Weighted clusters for the spin-1/2 ring-exchange model on the frustrated bilayer honeycomb lattice, J = (1, 1, 1), K = 0.2

Spins 1/2 sit on the infinite frustrated bilayer honeycomb lattice. Its 2D cell has four sites (A1 to A4), and A4(−1,0) is A4 shifted by (−1,0) cells. Each cell's 14 bonds form three symmetry classes:
class 1, J₁ = 1: A1–A4, A1–A4(−1,0), A1–A4(0,−1), A2–A3, A2–A3(1,0), A2–A3(0,1) (in a layer, making separate nets)
class 2, J₂ = 1: A1–A3, A2–A4 (rungs, making dimers)
class 3, J₃ = 1: A1–A2, A1–A2(−1,0), A1–A2(0,−1), A3–A4, A3–A4(−1,0), A3–A4(0,−1) (diagonals between the layers, making separate nets)
H = Σ J Sᵢ·Sⱼ + K Σ R counts each bond once, with K = 0.2 and ħ = 1. Each cell has a term R on the rings A1–A2(−1,0)–A3–A4(−1,0), A1–A2(0,−1)–A3–A4(0,−1) and A1–A2–A3–A4. It is the cyclic permutation of the four spins plus its inverse. Bound the ground-state energy per site, e.

Bounds are rounded outwards (lower ones down, upper ones up), and a tiny safety margin can shift even round values. Unless stated otherwise, gaps and percentages come from the printed numbers.

Let c₁, c₂, c₃ be the means of ⟨S·S⟩ over each class and r that of ⟨R⟩ over the rings. Then e = 1.5 c₁ + 0.5 c₂ + 1.5 c₃ + 0.15 r. One bond has S·S = −3/4, 1/4 at total spin 0, 1, with levels −0.75, 0.25. R lies between −2 and 2. Term by term, e ≥ −(7/2) × 0.75 − (3/4) × 0.4 = −2.9250.

Any state bounds e from above. These repeat a unit along the given cell vectors, perhaps with commuting or disjoint gates on top, so that interval arithmetic can evaluate them on the infinite lattice.
optimized unit | repeated by | e ≤
four unentangled spins | (1,0) (0,1) | −0.625 + 10⁻⁶
one 16-site cluster | (2,0) (0,2) | −0.7293
one 12-site cluster joined by three 4-site gates | (1,1) (1,−2) | −0.7937

For Anderson's cluster bound, spread one cell's total couplings, 6 for c₁, 2 for c₂, 6 for c₃ and 0.6 for r, over the matching terms in a cluster, to make an operator W. Averaged over its symmetry copies, ⟨W⟩ = 4e in the ground state, so e ≥ λ/4 for its lowest eigenvalue λ. The weights can be tuned, and other terms added with weights that cancel over equivalent places, since neither changes that average. These are six of 36 clusters tried with tuned weights, each the best trade-off of bound and simplicity in its size range, except V, picked as a weaker contrast:
I, A1 with five of its seven neighbours: A1, A3, A4(−1,0), A4(0,−1), A2(−1,0), A2(0,−1)
II, a class-2 bond with its six neighbours: A1, A3, A2, A4, A2(−1,0), A2(0,−1), A4(−1,0), A4(0,−1)
III, a tetrahedron with six of its eight neighbours: A1, A2, A3, A4, A1(1,0), A1(0,1), A3(1,0), A3(0,1), A2(−1,0), A2(0,−1)
IV, a tetrahedron with its eight neighbours: A1, A2, A3, A4, A1(1,0), A1(0,1), A2(−1,0), A2(0,−1), A3(1,0), A3(0,1), A4(−1,0), A4(0,−1)
V, a class-3 bond with six of its ten neighbours and four further sites: A1, A2, A3, A4, A1(1,0), A1(0,1), A2(−1,0), A2(0,−1), A1(1,−1), A1(−1,1), A2(1,−1), A2(−1,1)
VI, A1 with its seven neighbours and eight further sites: A1, A4, A3, A2, A4(−1,0), A4(0,−1), A2(−1,0), A2(0,−1), A1(1,−1), A1(−1,1), A3(1,−1), A3(−1,1), A1(−1,0), A1(0,−1), A3(−1,0), A3(0,−1)

The table has certified lower bounds on e, with the number of free weights in brackets. The gap is from a row's best bound to the best trial state's energy, relative to 0.8312, that state's depth below the infinite-temperature energy 0.0375.
cluster | sites | bonds by class | equal weights | tuned weights | added pair terms | added four-site terms | gap | seconds
I | 6 | 4+3+4 | −0.9912 | −0.9912 (1) | none free | none free | 24% | 0.1
II | 8 | 6+4+6 | −0.8785 | −0.8785 (1) | none free | none free | 10% | 0.2
III | 10 | 8+4+8 | −0.9381 | −0.8785 (11) | −0.8755 (19) | −0.8696 (177) | 9.1% | 9
IV | 12 | 10+6+10 | −0.8873 | −0.8744 (4) | −0.8730 (6) | −0.8690 (44) | 9.1% | 1
V | 12 | 6+2+12 | −1.1430 | −0.9836 (5) | −0.9666 (11) | −0.9070 (105) | 14% | 14
VI | 16 | 14+8+14 | −0.8654 | −0.8516 (13) | −0.8317 (27) | not run | 4.6% | 20
On VI, tuned weights close 19% of the gap from −0.8654 and added pair terms 28%. The 10 sites of III beat the 12 of V by 0.0374.

Number the sites of VI from 1 to 16. Each row's terms share its weight evenly.
for | terms | equal weight | mean in a ground state of that W | tuned weight
c₁ | 1–2, 3–4 | 6/7 | −0.360 | 0.85
c₁ | 1–5, 1–6, 3–7, 3–8 | 12/7 | −0.279 | 2.7
c₁ | 5–10, 6–9, 7–12, 8–11 | 12/7 | −0.338 | 1.22
c₁ | 5–13, 6–14, 7–15, 8–16 | 12/7 | −0.338 | 1.23
c₂ | 1–3 | 0.25 | 0.250 | 0.25
c₂ | 2–4 | 0.25 | 0.250 | 0.25
c₂ | 5–7, 6–8 | 0.5 | 0.250 | 0.5
c₂ | 9–11, 10–12 | 0.5 | 0.250 | 0.5
c₂ | 13–15, 14–16 | 0.5 | 0.250 | 0.5
c₃ | 1–4, 2–3 | 6/7 | −0.360 | 0.85
c₃ | 1–7, 1–8, 3–5, 3–6 | 12/7 | −0.279 | 2.7
c₃ | 5–12, 6–11, 7–10, 8–9 | 12/7 | −0.338 | 1.22
c₃ | 5–15, 6–16, 7–13, 8–14 | 12/7 | −0.338 | 1.23
r | 1–4–3–2 | 3/35 | 0.073 | 0.11
r | 1–7–3–5, 1–8–3–6 | 6/35 | −0.194 | 0.21
r | 9–8–11–6, 10–7–12–5 | 6/35 | −0.135 | 0.14
r | 13–7–15–5, 14–8–16–6 | 6/35 | −0.135 | 0.14
Equal weights let c₃ be −0.360 on 1–4 but −0.279 on the equivalent 1–7. Tuning gives these two terms the weights 0.43 and 0.68, and both means become −0.317 in a mixture of the tuned W's lowest states. For total Sᶻ = 0, 1, 2, 3, 4, W's lowest levels are −3.4063, −3.4063, −3.4063, −3.2695, −2.8772, and no other sector goes below the least of them. With these rounded weights, interval Cholesky factorization proves W ≥ −3.4064, so e ≥ −0.8516.

That optimum still tells apart operators that the lattice makes equivalent. Added terms equalize the sets (a), (b) and (c) in turn, each the best of up to four tried, using seven of the 14 further free weights.
set | added terms | mean just before its turn | weight
(a) | S·S on 2–13, 2–14, 4–15, 4–16 | −0.277 | −0.26
(a) | S·S on 5–9, 6–10, 7–11, 8–12 | −0.200 | 0.26
(b) | S·S on 1–9, 1–10, 3–11, 3–12 | 0.220 | −0.038
(b) | S·S on 1–13, 1–14, 3–15, 3–16 | 0.203 | −0.123
(b) | S·S on 2–5, 2–6, 4–7, 4–8 | 0.227 | −0.076
(b) | S·S on 5–6, 7–8 | 0.200 | −0.908
(b) | S·S on 9–14, 10–13, 11–16, 12–15 | 0.239 | 1.055
(b) | S·S on 13–14, 15–16 | 0.220 | 0.09
(c) | S·S on 2–9, 2–10, 4–11, 4–12 | −0.259 | −0.249
(c) | S·S on 5–14, 6–13, 7–16, 8–15 | −0.212 | 0.249
The 17 earlier weights are now 0.512, 2.426, 1.54, 1.522, 1.434, −0.393, 0.593, 0.224, 0.142, 0.504, 2.417, 1.548, 1.531, 0.074, 0.267, 0.13, 0.129. With this rounding, W ≥ −3.3414, so e ≥ −0.8354, a gain of 0.0162. With unrounded weights, the three steps bring 20.5%, 71.9% and 7.6% of the gain. The table's −0.8317 comes from a separate certificate, with all 27 free weights tuned to seven decimals.

The best lower bound is the table's entry for VI with added pair terms, whose certificate isn't printed. So −0.8317 ≤ e ≤ −0.7937, which is 0.1687 to 0.2067 below the unentangled state's −0.625. Diagonalizing 20 sites with periods (2,−3) (1,1) gives an uncertified −0.8385, which the lower bound rules out for the infinite lattice.
uncertified mean | optimum of cluster VI | best trial state | difference × coefficient in e
c₁ | −0.3081 | −0.2979 | 0.0153
c₂ | 0.2500 | 0.2500 | 0.0000
c₃ | −0.3082 | −0.2979 | 0.0155
r | −0.2150 | −0.1665 | 0.0073
The last column adds up to 0.0381, which differs from cluster VI's gap of 0.0380 owing to rounding.

Retuning cluster IV, without added terms, at other values of K gives these bounds, beside its uncertified means:
K | e ≥ | c₁ | c₂ | c₃ | r
−0.4 | −1.0348 | −0.28 | 0.25 | −0.28 | 1.06
−0.2 | −0.9201 | −0.32 | 0.25 | −0.32 | 0.49
0 | −0.8751 | −0.33 | 0.25 | −0.33 | 0.13
0.4 | −0.9751 | 0.00 | −0.75 | 0.00 | −2.00
0.6 | −1.2751 | 0.00 | −0.75 | 0.00 | −2.00
1 | −1.8751 | 0.00 | −0.75 | 0.00 | −2.00
Used as a trial state at another K, the original ground state has energy e + (0.75 r)(K − 0.2), which can't be below that row's bound. Since e ≤ −0.7937, K = 0.4 gives r ≥ (−0.9751 + 0.7937)/0.15 ≥ −1.210 and K = −0.2 gives r ≤ (−0.9201 + 0.7937)/(−0.3) ≤ 0.422.